Critical couplings of the tail 1/r⁶ with interior r² in two dimensions, from Birman–Schwinger traces

In the continuum in two dimensions, H = −∇² − g v(r) (ħ = 1, mass ½), with v(r) = r² for r < 1 and v(r) = 1/r⁶ beyond. Bound states with |m| = 1 appear at couplings g₁ < g₂ < …. Bound the first two from the sums Tₙ = Σⱼ gⱼ⁻ⁿ, then repeat for |m| = 2 and for |m| = 3.

Bounds are rounded outwards (lower ones down, upper ones up). Percentages come from the printed numbers.

At zero energy and r < 1 the radial function is r f, with f″ + 3f′/r = −g v f and f(0) = 1, and for r > 1 the decaying radial function is h/r, with h″ − h′/r = −g v h and h(∞) = 1. They match when the Jost function D(g) = f h + (f′h − f h′)/2, at r = 1, vanishes. In f = Σ(−g)ⁿfₙ and h = Σ(−g)ⁿhₙ, each order multiplies by v and then turns r^p into r^(p+2)/((p + 2)(p + 4)) inside, and r^(−p) into r^(2−p)/((p − 2)p) outside. With D = Σ(−g)ⁿdₙ:

f₁ = r⁴/24 and h₁ = 1/(24r⁴), so at r = 1, f₁ = 1/24, f₁′ = 1/6, h₁′ = −1/6
d₁ = 1/8 + 1/8 = 1/4 = 0.25
f₂ = r⁸/1920 and h₂ = 1/(1920r⁸), so at r = 1, f₂ = 1/1920, f₂′ = 1/240, h₂′ = −1/240
d₂ = 1/384 + 5/576 + 1/384 = 1/72 ≈ 0.01388889
f₃ = r¹²/322560 and h₃ = 1/(322560r¹²), so at r = 1, f₃ = 1/322560, f₃′ = 1/26880, h₃′ = −1/26880
d₃ = 1/46080 + 7/46080 + 7/46080 + 1/46080 = 1/2880 ≈ 0.0003472222
d₄ = 1/201600, d₅ = 1/21772800

Decimals are shown rounded, and later steps use unrounded values. D is the determinant Π(1 − g/gⱼ) of a positive kernel, so T₁ = d₁, T₂ = d₁T₁ − 2d₂, and so on by Newton's identities:

T₂ = 1/16 − 1/36 = 5/144 ≈ 0.03472222
T₃ = 5/576 − 1/288 + 1/960 = 1/160 = 0.00625
T₄ = 1/640 − 5/10368 + 1/11520 − 1/50400 = 4163/3628800 ≈ 0.001147211
T₅ ≈ 0.0002110431

Positivity means Tₙ^(−1/n) < g₁ < Tₙ₋₁/Tₙ. By Bonferroni's inequalities, the first zero of D cut off at order n is a lower bound for odd n and an upper one for even n. A validated node count gives 5.4341315 < g₁ < 5.4341316, and brackets give each printed bound's relative error, from the middle of that interval.

n | Tₙ^(−1/n) | Tₙ₋₁/Tₙ | zero at order n
1 | 4.00 (26%) | none | 4.00 (26%)
2 | 5.366 (1.3%) | 7.20 (32%) | 6.00 (10%)
3 | 5.4288 (0.098%) | 5.56 (2.3%) | 5.402 (0.59%)
4 | 5.43361 (0.0096%) | 5.448 (0.26%) | 5.4358 (0.031%)
5 | 5.434076 (0.0010%) | 5.4360 (0.034%) | 5.434072 (0.0011%)

Four traces also define a 2×2 Ritz problem, (T₁ − gT₂)(T₃ − gT₄) = (T₂ − gT₃)², or g² − (36468/403)g + 186480/403 = 0. Its roots G₁ ≈ 5.44063 and G₂ ≈ 85.051 give g₁ ≤ 5.4407, 2.1 times closer than T₃/T₄, and g₂ ≤ 85.1. Taking G₂⁻⁴ ≈ 1.91×10⁻⁸ out of T₄ raises that trace's bound from 5.433618 to g₁ ≥ 5.433641, which removes 4.5% of its error. Taking G₁⁻² ≈ 0.033783 out of T₂ gives g₂ ≥ 32.6, which is 17% below the node count's g₂ ≈ 39.478.

For |m| = 2, the divisors are (p + 2)(p + 6) and (p − 2)(p + 2), and D = f h + (f′h − f h′)/4:
f₁ = r⁴/32 and h₁ = 1/(32r⁴), so at r = 1, f₁ = 1/32, f₁′ = 1/8, h₁′ = −1/8
d₁ = 1/16 + 1/16 = 1/8 = 0.125
f₂ = r⁸/3072 and h₂ = 1/(3072r⁸), so at r = 1, f₂ = 1/3072, f₂′ = 1/384, h₂′ = −1/384
d₂ = 1/1024 + 3/1024 + 1/1024 = 5/1024 ≈ 0.004882813
f₃ = r¹²/589824 and h₃ = 1/(589824r¹²), so at r = 1, f₃ = 1/589824, f₃′ = 1/49152, h₃′ = −1/49152
d₃ = 1/147456 + 1/24576 + 1/24576 + 1/147456 = 7/73728 ≈ 0.00009494358
d₄ = 7/6291456
T₂ = 1/64 − 5/512 = 3/512 = 0.005859375
T₃ = 3/4096 − 5/8192 + 7/24576 = 5/12288 ≈ 0.0004069010
T₄ = 5/98304 − 15/524288 + 7/589824 − 7/1572864 = 35/1179648 ≈ 0.00002966987
Then g² − 160g + 9984/5 = 0, so 13.549 ≤ g₁ ≤ 13.644 and, from T₂, 45.3 ≤ g₂ ≤ 146.4.

For |m| = 3, the divisors are (p + 2)(p + 8) and (p − 2)(p + 4), and D = f h + (f′h − f h′)/6:
f₁ = r⁴/40 and h₁ = 1/(40r⁴), so at r = 1, f₁ = 1/40, f₁′ = 1/10, h₁′ = −1/10
d₁ = 1/24 + 1/24 = 1/12 ≈ 0.08333333
f₂ = r⁸/4480 and h₂ = 1/(4480r⁸), so at r = 1, f₂ = 1/4480, f₂′ = 1/560, h₂′ = −1/560
d₂ = 1/1920 + 7/4800 + 1/1920 = 1/400 = 0.0025
f₃ = r¹²/967680 and h₃ = 1/(967680r¹²), so at r = 1, f₃ = 1/967680, f₃′ = 1/80640, h₃′ = −1/80640
d₃ = 1/322560 + 3/179200 + 3/179200 + 1/322560 = 1/25200 ≈ 0.00003968254
d₄ = 1/2540160
T₂ = 1/144 − 1/200 = 7/3600 ≈ 0.001944444
T₃ = 7/43200 − 1/4800 + 1/8400 = 11/151200 ≈ 0.00007275132
T₄ = 11/1814400 − 7/1440000 + 1/302400 − 1/635040 = 23/7840000 ≈ 2.933673×10⁻⁶
Then g² − (235500/941)g + 5216400/941 = 0, so 24.163 ≤ g₁ ≤ 24.57 and, from T₂, 59.0 ≤ g₂ ≤ 226.

In these two cases node counts give g₁ ≈ 13.560 and 24.217, and g₂ ≈ 58.728 and 80.763, so g₂/g₁ goes from 7.26 to 4.33 and 3.33. Bargmann's 1/T₁ now falls short of g₁ by 41% and 50%, and T₂^(−1/2) by 3.7% and 6.4%. Since 24.57 < 32.6, the first |m| = 3 level binds before the second |m| = 1 level.